Density-matrix bounds for HGeCH as it twists about Ge–C, (4e, 4o)

The model geometry is planar Cs, with these bond lengths in Å: Ge–C 1.71; C–H1 1.09; Ge–H2 1.53. Angles: H1–C–Ge 148°, H2–Ge–C 127°. Dihedral: H1–C–Ge–H2 180°. From there the two halves turn rigidly about Ge–C, until the dihedral H1–C–Ge–H2 is θ = 0°, 30°, 60°, 90°, 120°, 150° and 180°. At each point H is the Coulomb Hamiltonian of 4 electrons in the 4 natural orbitals of a singlet CASSCF/def2-SVP solution, with 18 inner orbitals kept full. This finite model is defined by its integrals in double precision, and its lower bounds say nothing about the continuum.

Orbitals at 180° (main atomic weights):
1: π(Ge–C); C 2p 56%, Ge 4p 43%
2: in-plane π(Ge–C); Ge 4p 41%, C 2p 36%
3: in-plane π*(Ge–C); C 2p 55%, Ge 4p 30%
4: π*(Ge–C); Ge 4p 56%, C 2p 43%

E(θ) is H's lowest singlet eigenvalue, in millihartree (mEh) from −2113.927 hartree. The correlation energy will mean its depth below the restricted Hartree–Fock solution of H that is reached from Φ, the closed-shell determinant of these orbitals with most weight in that state. How do the lower bounds hold up along this path, and do MP2 or coupled cluster fall below them?

Energy bounds are rounded outwards (lower ones down, upper ones up), and MP2, CCSD and CCSD(T) energies towards E. The bounds' gaps, and the percentages that follow, come from the printed numbers.

⟨H⟩ is linear in the one- and two-electron density matrices (the moments), so its minimum under conditions that every state obeys is a lower bound, here certified in interval arithmetic. The minimizing moments are called the optimum. With annihilators a, occupations n = a†a and their total N, ⟨B†B⟩ ≥ 0 for any linear combination B of monomials aa (D), a†a† (Q) or a†a (G). For aaa (T1) or a†aa (T2), the three-electron terms cancel in ⟨B†B + BB†⟩ ≥ 0. The moments are spin-invariant, and obey the sum rules ⟨X(N − 4)⟩ = ⟨XS_z⟩ = 0 for X = 1 or a†a.

Full CI gives the trial state Ψ, which is numerically exact, so the gaps below are the lower bounds' own slack.
θ | natural occupations | weight of Φ | correlation energy | E ≤
0° | 1.84 1.67 0.34 0.15 | 0.77 | 103 | −57.503
30° | 1.85 1.69 0.31 0.15 | 0.78 | 96.6 | −60.282
60° | 1.85 1.75 0.26 0.15 | 0.81 | 88.1 | −67.565
90° | 1.85 1.79 0.21 0.14 | 0.83 | 84.3 | −76.593
120° | 1.86 1.81 0.19 0.14 | 0.85 | 84.8 | −84.681
150° | 1.87 1.81 0.19 0.13 | 0.85 | 87.1 | −90.158
180° | 1.88 1.81 0.19 0.13 | 0.85 | 88.4 | −92.091

Lower bounds, with each gap as a share of the correlation energy:
θ | DQ | DQG | DQG+T1 | DQG+T1+T2
0° | −297 (233%) | −62.37 (4.7%) | −58.915 (1.4%) | −58.180 (0.66%)
30° | −297 (245%) | −65.29 (5.2%) | −61.760 (1.5%) | −60.983 (0.73%)
60° | −298 (262%) | −72.83 (6.0%) | −69.191 (1.8%) | −68.318 (0.85%)
90° | −303 (269%) | −82.03 (6.4%) | −78.394 (2.1%) | −77.421 (0.98%)
120° | −310 (266%) | −90.18 (6.5%) | −86.614 (2.3%) | −85.581 (1.1%)
150° | −315 (258%) | −95.63 (6.3%) | −92.151 (2.3%) | −91.085 (1.1%)
180° | −317 (254%) | −97.52 (6.1%) | −94.11 (2.3%) | −93.022 (1.1%)
mean seconds | 0.04 | 0.06 | 0.09 | 0.2

Next is the DQG optimum, uncertified. An eigenvalue is the least value of a condition's mean square over B with coefficients of norm 1 (– if above −10⁻⁵).
θ | DQG gap | largest difference from Ψ's occupations | T1 eigenvalue | T2 eigenvalue | gap closed by T1
0° | 4.867 | 0.031 | −0.020 | −0.033 | 71%
30° | 5.008 | 0.021 | −0.019 | −0.031 | 70%
60° | 5.265 | 0.0095 | −0.018 | −0.029 | 69%
90° | 5.437 | 0.011 | −0.017 | −0.028 | 67%
120° | 5.499 | 0.013 | −0.017 | −0.026 | 65%
150° | 5.472 | 0.015 | −0.017 | −0.025 | 64%
180° | 5.429 | 0.015 | −0.017 | −0.025 | 63%

At 0°, Ψ has the leading weights |2200⟩ 0.771, |2020⟩ 0.124, |1111⟩ 0.052 (digits are occupations of that point's natural orbitals, in order). The DQG optimum violates T1, for example on orbitals 1 [π(Ge–C)], 2 [in-plane π(Ge–C)], 3 [in-plane π*(Ge–C)] and 4 [π*(Ge–C)]. Take B₁ = a₃↓a₂↑a₁↑ and B₂ = a₄↑a₁↓a₁↑ (braces are anticommutators).
rounded mean of | Ψ | DQG
{B₁†, B₁} = n₁↑n₂↑n₃↓ + (1−n₁↑)(1−n₂↑)(1−n₃↓) = 1 − n₁↑ − n₂↑ − n₃↓ + n₁↑n₂↑ + n₁↑n₃↓ + n₂↑n₃↓ | 0.000 | 0.000
{B₂†, B₂} = n₁↑n₁↓n₄↑ + (1−n₁↑)(1−n₁↓)(1−n₄↑) | 0.003 | −0.002
{B₁†, B₂} = [n₁↑ + (1−n₁↑)]a†₂↑a†₃↓a₄↑a₁↓ = a†₂↑a†₃↓a₄↑a₁↓ | 0.001 | 0.010
The last column's −0.002 for B₂ is already impossible, and the cross term makes it worse. For B = B₁ − B₂, ⟨B†B + BB†⟩ = 0.000 − 0.002 − 2×0.010 = −0.022, against 0.001 in Ψ. Alone, this 2×2 block gives E ≥ −61.03, closing 28% of the gap.

At 120°, where the DQG gap is largest in mEh, Ψ has the leading weights |2200⟩ 0.846, |2020⟩ 0.063, |1111⟩ 0.041. The DQG optimum violates T1, for example on orbitals 1, 2 [π(Ge–C)] and 3, 4 [π*(Ge–C)]. Take B₁ = a₄↓a₄↑a₁↑ and B₂ = a₄↑a₃↑a₂↓.
rounded mean of | Ψ | DQG
{B₁†, B₁} = n₁↑n₄↑n₄↓ + (1−n₁↑)(1−n₄↑)(1−n₄↓) = 1 − n₁↑ − n₄↑ − n₄↓ + n₁↑n₄↑ + n₁↑n₄↓ + n₄↑n₄↓ | 0.004 | 0.001
{B₂†, B₂} = n₂↓n₃↑n₄↑ + (1−n₂↓)(1−n₃↑)(1−n₄↑) | 0.002 | −0.002
{B₁†, B₂} = −[n₄↑ + (1−n₄↑)]a†₁↑a†₄↓a₃↑a₂↓ = −a†₁↑a†₄↓a₃↑a₂↓ | −0.003 | −0.008
The last column's −0.002 for B₂ is already impossible, and the cross term makes it worse. For B = B₁ + B₂, ⟨B†B + BB†⟩ = 0.001 − 0.002 − 2×0.008 = −0.017, against 0.000 in Ψ. Alone, this 2×2 block gives E ≥ −88.76, closing 26% of the gap.

At 180°, Ψ has the leading weights |2200⟩ 0.852, |2020⟩ 0.063, |1111⟩ 0.040. The DQG optimum violates T1, for example on orbitals 1 [π(Ge–C)], 2 [in-plane π(Ge–C)], 3 [in-plane π*(Ge–C)] and 4 [π*(Ge–C)]. Take B₁ = a₃↓a₂↑a₁↑ and B₂ = a₄↑a₁↓a₁↑.
rounded mean of | Ψ | DQG
{B₁†, B₁} = n₁↑n₂↑n₃↓ + (1−n₁↑)(1−n₂↑)(1−n₃↓) = 1 − n₁↑ − n₂↑ − n₃↓ + n₁↑n₂↑ + n₁↑n₃↓ + n₂↑n₃↓ | 0.003 | 0.001
{B₂†, B₂} = n₁↑n₁↓n₄↑ + (1−n₁↑)(1−n₁↓)(1−n₄↑) | 0.004 | −0.002
{B₁†, B₂} = [n₁↑ + (1−n₁↑)]a†₂↑a†₃↓a₄↑a₁↓ = a†₂↑a†₃↓a₄↑a₁↓ | −0.003 | −0.008
The last column's −0.002 for B₂ is already impossible, and the cross term makes it worse. For B = B₁ + B₂, ⟨B†B + BB†⟩ = 0.001 − 0.002 − 2×0.008 = −0.017, against 0.001 in Ψ. Alone, this 2×2 block gives E ≥ −96.35, closing 22% of the gap.

MP2, CCSD (iterated from the CISD amplitudes) and CCSD(T) are floating-point values for the same H, on the restricted Hartree–Fock solution that Φ relaxes to. A ? means that the printed bounds do not decide. Unmarked values lie above E.
θ | HOMO–LUMO gap (hartree) | MP2 | CCSD | CCSD(T)
0° | 0.34 | −16.1 | −53.5 | −57.79 ?
30° | 0.34 | −15.8 | −55.5 | −60.64 ?
60° | 0.36 | −27.2 | −62.5 | −66.91
90° | 0.39 | −41.3 | −72.0 | −75.51
120° | 0.40 | −53.5 | −80.8 | −83.57
150° | 0.40 | −62.4 | −86.9 | −89.01
180° | 0.41 | −66.0 | −89.1 | −90.87
None of the values shown falls below a lower bound.

One point's lower bound and another's upper bound enclose E(0°) − E(180°), which the trial energies put at 34.588.
conditions | at least | at most | width over that
DQG | −62.37 − (−92.091) = 29.721 | −57.503 − (−97.52) = 40.017 | 30%
DQG+T1 | −58.915 − (−92.091) = 33.176 | −57.503 − (−94.11) = 36.607 | 9.9%
DQG+T1+T2 | −58.180 − (−92.091) = 33.911 | −57.503 − (−93.022) = 35.519 | 4.6%
DQG+T1+T2 proves that 180° is the lowest of these points in this orbital space, whereas DQG+T1 cannot rule out 150°.